Ising network of six spins with a mode that stretches one bond and shortens another

With Pauli matrices X, Y, Z, and no cut-off on the quanta, whose energy is the unit,
H = h + a†a + gV(a + a†), g = 1,
h = X₁ + X₂ + X₃ + X₄ + X₅ + X₆ − 0.25(Z₁Z₂ + Z₁Z₃ + Z₁Z₄ + Z₂Z₃ + Z₂Z₄ + Z₂Z₅ + Z₂Z₆ + Z₃Z₄ + Z₃Z₅ + Z₃Z₆ + Z₄Z₅ + Z₄Z₆),
V = Z₁Z₄ − Z₂Z₅.
Enclose the lowest energy E.

Bounds are rounded outwards (lower ones down, upper ones up). Gaps come from the printed numbers.

h has the lowest level −6.282. With |A|² = A†A, dropping |a + gV|² leaves h − V² ≥ −8.676, where
V² = 2 − 2Z₁Z₂Z₄Z₅.
The bound ignores the commutators
C = [h, V] = −2i(Y₁Z₄ + Z₁Y₄ − Y₂Z₅ − Z₂Y₅),
D = [V, C] = −4(X₁ + X₂ + X₄ + X₅),
C†C = 16 + 8(X₁X₄ + X₂X₅) − 8(Y₁Y₂Z₄Z₅ + Y₁Z₂Z₄Y₅ + Z₁Y₂Y₄Z₅ + Z₁Z₂Y₄Y₅).

Eigenstates have ⟨[H, Va]⟩ = ⟨(C − V)a − gV²⟩ = 0. Adding cg times this and its adjoint turns the square into |a + g(1 − c)V − gcC|², and leaves h − g²[(1 + c²)V² − c(1 − c)D + c²C†C]. Its lowest level, a lower bound on E for any c, is at least −8.299 at c = 0.03, −8.086 at 0.05, −7.679 at 0.1, −7.760 at 0.15 and −8.883 at 0.2 (near the best of eleven values tried, 30 ms in all). For c = 0.1 the operator is
h − 1.01V² + 0.09D − 0.01C†C = −2.18 + 0.64(X₁ + X₂ + X₄ + X₅) + X₃ + X₆ − 0.25(Z₁Z₂ + Z₁Z₃ + Z₁Z₄ + Z₂Z₃ + Z₂Z₄ + Z₂Z₅ + Z₂Z₆ + Z₃Z₄ + Z₃Z₅ + Z₃Z₆ + Z₄Z₅ + Z₄Z₆) − 0.08(X₁X₄ + X₂X₅) + 0.08(Y₁Y₂Z₄Z₅ + Y₁Z₂Z₄Y₅ + Z₁Y₂Y₄Z₅ + Z₁Z₂Y₄Y₅) + 2.02Z₁Z₂Z₄Z₅.

The adiabatic bound works with the coordinate q = (a + a†)/2 instead. The zero-point energy of an oscillator of frequency κ gives a†a ≥ (1 − κ²)q² − (1 − κ)/2, and what is left can be minimized at each q. The lowest level of h + 2qV is concave in q, so it lies above its chords, and its slope is at most 4 in size. At q = 0, ±0.4, …, ±2.4 it is at least −6.282, −6.573, −7.37, −8.501, −9.817, −11.234, −12.71. With κ = 0.1 the worst piece is −4.149 − 3.5425q + 0.99q² − 0.45, at q ≈ 1.789, so E ≥ −7.769. A finer and wider grid gives −7.759 at κ = 0.1, and a coherent state at q = 1.8 gives E ≤ −7.275.

Ritz gives −6.647 with 1 quantum, −6.836 with 2, −7.121 with 4, −7.341 with 8 and −7.3599650 with 16. From below, E ≥ x if every 64×64 pivot Fₙ = h + n − x − (n + 1)g²VFₙ₊₁⁻¹V is positive, where a completed square shows Fₙ ≥ n/2 for large n. With that and Ritz at 32 quanta, E is in [−7.3599663, −7.3599662] (0.2 s). Relative to the shift from h's level (≈ 1.08) the gaps are 122% (square), 30% (commutator) and 37% (adiabatic).

uncertified means | h | V² | D | C†C
lowest level at c = 0 | −5.80 | 2.88 | 13.81 | 17.53
at c = 0.1 | −5.50 | 3.11 | 12.31 | 14.02
Ritz state, with ⟨a†a⟩ ≈ 2.7 | −4.41 | 3.38 | 8.00 | 28.92

As g varies, with the lower bounds on the left:
g | square | commutator (c) | adiabatic (κ) | E | coherent state
0.25 | −6.400 | −6.325 (0.15) | −6.312 (0.94) | [−6.306, −6.305] | −6.281
0.5 | −6.780 | −6.468 (0.15) | −6.419 (0.75) | [−6.388, −6.387] | −6.281
0.75 | −7.501 | −6.764 (0.2) | −6.691 (0.3) | [−6.589, −6.588] | −6.288
1 | −8.676 | −7.679 (0.1) | −7.759 (0.1) | [−7.360, −7.359] | −7.275
1.5 | −12.742 | −11.942 (0.05) | −12.325 (0.05) | [−11.838, −11.837] | −11.824
2 | −19.218 | −18.731 (0.03) | −19.196 (0) | [−18.699, −18.698] | −18.695